Temple's inequality for a quartic potential in five dimensions

(a) A particle in five dimensions has H = −∇² + V with V = 9r⁴ (ħ²/2m = 1). E₀ is its lowest energy with angular momentum ℓ = 2. Enclose E₀ from the mean and variance of H in simple states, with a proved bound on the next level.
(b) As in (a), with ℓ = 3.

Bounds are rounded outwards (lower ones down, upper ones up), and energy variances are rounded up. Gaps and percentages come from the rounded numbers as printed.

(a) Writing ψ = r²Yf(r), with Y a spherical harmonic, makes f a radial function in 9 dimensions, with ∇²f = f″ + 8f′/r and weight r⁸.

Let E₁ be the next level in this sector. The harmonic potential V₀ = 25r² has levels eₙ = 5(4n + 9). Since
  V − V₀ + 139/8 = 9r⁴ − 25r² + 139/8 = 9(r² − 25/18)² + 1/72 ≥ 0
min–max gives E₁ ≥ 65 − 139/8 = 381/8.

If E₁ ≥ ρ, then (H − E₀)(H − ρ) ≥ 0, so a state of mean energy η < ρ and variance σ² gives Temple's bounds η − σ²/(ρ − η) ≤ E₀ ≤ η. Take ρ = 381/8.

For f = φ = e^(−9r²/4), (H − 81/2)f = (9r⁴ − 81r²/4)φ. Averaging over the normalized φ², ⟨rⁿ⁺²⟩/⟨rⁿ⟩ = (n + 9)/9, so ⟨r²⟩ = 1, ⟨r⁴⟩ = 11/9, ⟨r⁶⟩ = 143/81 and ⟨r⁸⟩ = 715/243. Then
  (f, (H − 81/2)f) = ⟨9r⁴ − 81r²/4⟩ = 11 − 81/4 = −37/4
  ‖(H − 81/2)f‖² = ⟨81r⁸ − 729r⁶/2 + 6561r⁴/16⟩ = 715/3 − 1287/2 + 8019/16 = 4609/48
so η = 81/2 − 37/4 = 125/4 and σ² = 4609/48 − (37/4)² = 251/24. Thus E₀ ≥ 125/4 − (251/24)/(381/8 − 125/4) = 48121/1572 > 30.61.

So 30.61 ≤ E₀ ≤ 31.25, a gap of 2.1% of the height above the bottom of the well. Numerically (uncertified) E₀ ≈ 31.042. On the same scale the lower bound misses it by 1.4%, and the upper by 0.67%. With the numerical E₁ ≈ 52.98 for ρ, this state would give about 30.769 (uncertified).

(b) Writing ψ = r³Yf(r), with Y a spherical harmonic, makes f a radial function in 11 dimensions, with ∇²f = f″ + 10f′/r and weight r¹⁰.

The harmonic potential V₀ = 25r² has levels eₙ = 5(4n + 11). Since
  V − V₀ + 139/8 = 9r⁴ − 25r² + 139/8 = 9(r² − 25/18)² + 1/72 ≥ 0
min–max gives E₁ ≥ 75 − 139/8 = 461/8.

Take ρ = 461/8.

For f = φ = e^(−5r²/2), (H − 55)f = (9r⁴ − 25r²)φ. Averaging over the normalized φ², ⟨rⁿ⁺²⟩/⟨rⁿ⟩ = (n + 11)/10, so ⟨r²⟩ = 11/10, ⟨r⁴⟩ = 143/100, ⟨r⁶⟩ = 429/200 and ⟨r⁸⟩ = 7293/2000. Then
  (f, (H − 55)f) = ⟨9r⁴ − 25r²⟩ = 1287/100 − 55/2 = −1463/100
  ‖(H − 55)f‖² = ⟨81r⁸ − 450r⁶ + 625r⁴⟩ = 590733/2000 − 3861/4 + 3575/4 = 447733/2000
so η = 55 − 1463/100 = 4037/100 and σ² = 447733/2000 − (1463/100)² < 9.83. Thus E₀ ≥ 4037/100 − 9.83/(461/8 − 4037/100) > 39.80.

So 39.80 ≤ E₀ ≤ 40.37, a gap of 1.4% of the height above the bottom of the well. Numerically (uncertified) E₀ ≈ 40.148. On the same scale the lower bound misses it by 0.87%, and the upper by 0.55%. With the numerical E₁ ≈ 63.46 for ρ, this state would give about 39.944 (uncertified).